Valence bonds for a Heisenberg magnet on a graph of five sites and five bonds

Site i has spin sᵢ and spin vector Sᵢ (ħ = 1). Enclose the lowest level E₀ of total spin 1/2, for
  (a) H = S₁·S₂ + S₂·S₃ + 2S₂·S₄ + 2S₂·S₅ + 3S₄·S₅, with all spins 1/2
  (b) H = 3S₁·S₂ + 3S₂·S₃ + 2S₂·S₄ + 2S₂·S₅ + 2S₄·S₅, with all spins 1/2
  (c) H = 3S₁·S₂ + S₂·S₃ + 4S₂·S₄ + 4S₂·S₅ + 4S₄·S₅, with all spins 1/2
  (d) H = −S₁·S₂ − S₂·S₃ + 2S₂·S₄ + 2S₂·S₅ + S₄·S₅, with all spins 1/2

(a) Let (i j) be the singlet ↑ᵢ↓ⱼ − ↓ᵢ↑ⱼ, and let the unpaired spin point up. A basis is a = (1 2)(3 4), b = (2 3)(4 5), c = (1 2)(4 5), d = (1 4)(2 3), e = (2 5)(3 4). The operator Tᵢⱼ = ½ − 2Sᵢ·Sⱼ is 1 minus the swap, and crossed bonds reduce by (1 3)(2 4) = (1 2)(3 4) + (1 4)(2 3) and (1 3)↑₂ = (1 2)↑₃ + (2 3)↑₁. It turns a, b, c, d, e into
  T₁₂: 2a, −c, 2c, −a, −a
  T₂₃: −d, 2b, −b, 2d, −b
  T₂₄: a + d, b + e, −a − b − d − e, a + d, b + e
  T₂₅: −e, −e, a + b + c + d + e, a + b + c + d + e, 2e
  T₄₅: −c, 2b, 2c, −b, −b
Here H = 9/4 + K/2 with K = −T₁₂ − T₂₃ − 2T₂₄ − 2T₂₅ − 3T₄₅, and
  Ka = −4a + 3c − d + 2e
  Kb = −10b + c
  Kc = b − 10c
  Kd = −3a + b − 2c − 6d − 2e
  Ke = a + 2b − 6e

The characteristic polynomial is x⁵ + 36x⁴ + 498x³ + 3276x² + 10061x + 11088 = (x + 7)(x + 9)(x + 11)(x² + 9x + 16). The factor x² + 9x + 16 first vanishes at −9/2 − √17/2 ≈ −6.56. The lowest root is −11. Hence E₀ = −13/4 = −3.25. The best single pairing, (1 2)(4 5), has −3, so resonance supplies about 7.7% of E₀. An eigenvector is −b + c.

(b) Here H = 3 + K/2 with K = −3T₁₂ − 3T₂₃ − 2T₂₄ − 2T₂₅ − 2T₄₅, and
  Ka = −8a + 2c + d + 2e
  Kb = −12b + 3c
  Kc = 3b − 12c
  Kd = −a − 2c − 10d − 2e
  Ke = 3a + 3b − 6e

The characteristic polynomial is x⁵ + 48x⁴ + 894x³ + 8064x² + 35073x + 58320 = (x + 9)²(x + 15)(x² + 15x + 48). The factor x² + 15x + 48 first vanishes at −15/2 − √33/2 ≈ −10.37. The lowest root is −15. Hence E₀ = −9/2 = −4.5. The best single pairing, (2 3)(4 5), has −15/4, so resonance supplies about 17% of E₀. An eigenvector is −b + c.

(c) Here H = 4 + K/2 with K = −3T₁₂ − T₂₃ − 4T₂₄ − 4T₂₅ − 4T₄₅, and
  Ka = −10a + 4c − 3d + 4e
  Kb = −14b + 3c
  Kc = b − 18c
  Kd = −5a − 4c − 10d − 4e
  Ke = 3a + b − 12e

The characteristic polynomial is x⁵ + 64x⁴ + 1586x³ + 18848x² + 105585x + 215136 = (x² + 32x + 249)(x³ + 32x² + 313x + 864). At x = −15 − u, x³ + 32x² + 313x + 864 is −(u³ + 13u² + 28u + 6), which has no zero for u ≥ 0. The lowest root is −16 − √7 ≈ −18.6458. Hence E₀ = −4 − √7/2 ≈ −5.3229. The best single pairing, (1 2)(4 5), has −21/4, so resonance supplies about 1.4% of E₀.

(d) Here H = 3/4 + K/2 with K = T₁₂ + T₂₃ − 2T₂₄ − 2T₂₅ − T₄₅, and
  Ka = c − 3d + 2e
  Kb = −2b − c
  Kc = −b − 2c
  Kd = −5a − b − 2c − 2d − 2e
  Ke = −a − 2b − 6e

The characteristic polynomial is x⁵ + 12x⁴ + 34x³ − 60x² − 323x − 240 = (x + 1)(x + 3)(x + 5)(x² + 3x − 16). The lowest root is −3/2 − √73/2 ≈ −5.7720. Hence E₀ = −√73/4 ≈ −2.1360. The best single pairing, (1 3)(2 5), has −3/2, so resonance supplies about 30% of E₀.